Two electrons in FH₃¹⁰⁺, with neighbouring nuclei 0.6 bohr apart

Nuclei of charges 9, 1, 1 and 1 are fixed with the last three 0.6 bohr from the first, along perpendicular axes. In atomic units and in the continuum, an electron has h = −∇²/2 − Σ Zₖ/rₖ. Bound the lowest level E of H = h₁ + h₂ + 1/r₁₂.

Final and intermediate bounds are rounded outwards (lower ones down, upper ones up). Gaps come from the printed bounds.

1. The united atom. Sharing the kinetic energy and the repulsion as 3/4, 1/12, 1/12, 1/12 makes H an average of ions of charge 12. Their bare ground state has ⟨r₁₂⟩ = 35/192, so Bazley's projection gives E ≥ −144 + min(192/35, 54) = −4848/35 ≥ −138.52.

2. The two lowest levels e₁ and e₂ of h. With K = (κ² − ∇²)/2, each 1/rₖ is K/κ on e^(−κrₖ) and at most K/(2κ) on its K-orthogonal complement (Coulomb Sturmians). In K's inner product their normalized overlap is S = (1 + κd)e^(−κd) at distance d. So h's nth level is at least −κ²/2 if Σ Zₖ + λₙ ≤ 2κ, where λₙ is the nth largest eigenvalue of SₖₗZₗ.
At κ = 10.7, S is at most 0.0121 (d = 0.6) and 0.0012 (d = 0.6√2), and λ₁ is at most the largest row sum with the weights 1, 0.014, 0.014, 0.014:
nucleus 1: 9 + 0.042·0.0121 ≤ 9.001
nuclei 2, 3 and 4: 1 + (9·0.0121 + 0.028·0.0012)/0.014 ≤ 8.781
As 12 + 9.001 ≤ 2·10.7, e₁ ≥ −10.7²/2 ≥ −57.25.
At κ = 6.53, S, rounded up by less than 0.001, is 0.098 and 0.026, and by interlacing λ₂ is at most the largest absolute row sum after removing nucleus 1:
nuclei 2, 3 and 4: 1 + 2·0.026 = 1.052
As 12 + 1.052 ≤ 2·6.53, e₂ ≥ −21.33. Without repulsion, E ≥ −2·57.25 = −114.5.

3. Projecting on the unknown orbital. With Δ = e₂ − e₁, the dipole sum rule limits each coordinate's variance in h's ground state to 1/(2Δ), so ⟨r₁₂⟩ ≤ √(3/Δ) for two electrons in it. Bazley's bound 2e₁ + min(√(Δ/3), Δ) rises with both levels, so their lower bounds may stand in.
E ≥ −2·57.25 + min(√(35.92/3), 35.92) ≥ −111.04.

4. A trial state. Put both electrons in e^(−s) at nucleus 1, with s = 8.7r. Its kinetic energy is (1/2)·8.7², its self-repulsion is (5/8)·8.7, and its potential is 8.7·v(s), with v = 1/s − (1/s + 1)e^(−2s).
Charge 9 at the centre: v = 1.
Charge 3 at distance 0.6: s = 5.22 and v ≥ 0.19153.
So E ≤ 8.7² − 17.4·(9 + 3·0.19153) + (5/8)·8.7 ≤ −85.47.

Result: −111.04 ≤ E ≤ −85.47. Relative to the trial state's total binding, 85.47, the gaps are 62.1% (united atom), 34.0% (no repulsion) and 29.9% (sum rule). A Gaussian basis gives e₁ ≈ −45.51 and e₂ ≈ −15.75 (uncertified), with which step 3 would give −87.87. Every triplet lies above −57.25 − 21.33 = −78.58, so at least 6.89 above E.

Second case. Nuclei of charges 9, 1, 1 and 1 are fixed with the last three 0.8 bohr from the first, along perpendicular axes.

1. The united atom. As in the last case.

2. The two lowest levels e₁ and e₂ of h.
At κ = 10.6, S is at most 0.0020 (d = 0.8) and 0.0001 (d = 0.8√2), and λ₁ is at most the largest row sum with the weights 1, 0.01, 0.01, 0.01:
nucleus 1: 9 + 0.03·0.0020 ≤ 9.001
nuclei 2, 3 and 4: 1 + (9·0.0020 + 0.02·0.0001)/0.01 ≤ 2.801
As 12 + 9.001 ≤ 2·10.6, e₁ ≥ −10.6²/2 = −56.18.
At κ = 6.51, S, rounded up by less than 0.001, is 0.034 and 0.006, and by interlacing λ₂ is at most the largest absolute row sum after removing nucleus 1:
nuclei 2, 3 and 4: 1 + 2·0.006 = 1.012
As 12 + 1.012 ≤ 2·6.51, e₂ ≥ −21.20. Without repulsion, E ≥ −2·56.18 = −112.36.

3. Projecting on the unknown orbital.
E ≥ −2·56.18 + min(√(34.98/3), 34.98) ≥ −108.95.

4. A trial state. Put both electrons in e^(−s) at nucleus 1, with s = 8.7r. Its kinetic energy is (1/2)·8.7², its self-repulsion is (5/8)·8.7, and its potential is 8.7·v(s), with v = 1/s − (1/s + 1)e^(−2s).
Charge 9 at the centre: v = 1.
Charge 3 at distance 0.8: s = 6.96 and v ≥ 0.14367.
So E ≤ 8.7² − 17.4·(9 + 3·0.14367) + (5/8)·8.7 ≤ −82.97.

Result: −108.95 ≤ E ≤ −82.97. Relative to the trial state's total binding, 82.97, the gaps are 67.0% (united atom), 35.4% (no repulsion) and 31.3% (sum rule). A Gaussian basis gives e₁ ≈ −44.25 and e₂ ≈ −14.57 (uncertified), with which step 3 would give −85.35. Every triplet lies above −56.18 − 21.20 = −77.38, so at least 5.59 above E.

Third case. Nuclei of charges 9, 1, 1 and 1 are fixed with the last three 1.1 bohr from the first, along perpendicular axes.

1. The united atom. As in the last case.

2. The two lowest levels e₁ and e₂ of h.
At κ = 10.6, S is at most 0.0002 (d = 1.1) and 0.0001 (d = 1.1√2), and λ₁ is at most the largest row sum with the weights 1, 0.01, 0.01, 0.01:
nucleus 1: 9 + 0.03·0.0002 ≤ 9.001
nuclei 2, 3 and 4: 1 + (9·0.0002 + 0.02·0.0001)/0.01 ≤ 1.181
As 12 + 9.001 ≤ 2·10.6, e₁ ≥ −10.6²/2 = −56.18.
At κ = 6.51, S, rounded up by less than 0.001, is 0.007 and 0.001, and by interlacing λ₂ is at most the largest absolute row sum after removing nucleus 1:
nuclei 2, 3 and 4: 1 + 2·0.001 = 1.002
As 12 + 1.002 ≤ 2·6.51, e₂ ≥ −21.20. Without repulsion, E ≥ −2·56.18 = −112.36.

3. Projecting on the unknown orbital. As in the last case.

4. A trial state. Put both electrons in e^(−s) at nucleus 1, with s = 8.7r. Its kinetic energy is (1/2)·8.7², its self-repulsion is (5/8)·8.7, and its potential is 8.7·v(s), with v = 1/s − (1/s + 1)e^(−2s).
Charge 9 at the centre: v = 1.
Charge 3 at distance 1.1: s = 9.57 and v ≥ 0.10449.
So E ≤ 8.7² − 17.4·(9 + 3·0.10449) + (5/8)·8.7 ≤ −80.92.

Result: −108.95 ≤ E ≤ −80.92. Relative to the trial state's total binding, 80.92, the gaps are 71.2% (united atom), 38.9% (no repulsion) and 34.6% (sum rule). A Gaussian basis gives e₁ ≈ −43.23 and e₂ ≈ −13.32 (uncertified), with which step 3 would give −83.30. Every triplet lies above −56.18 − 21.20 = −77.38, so at least 3.54 above E.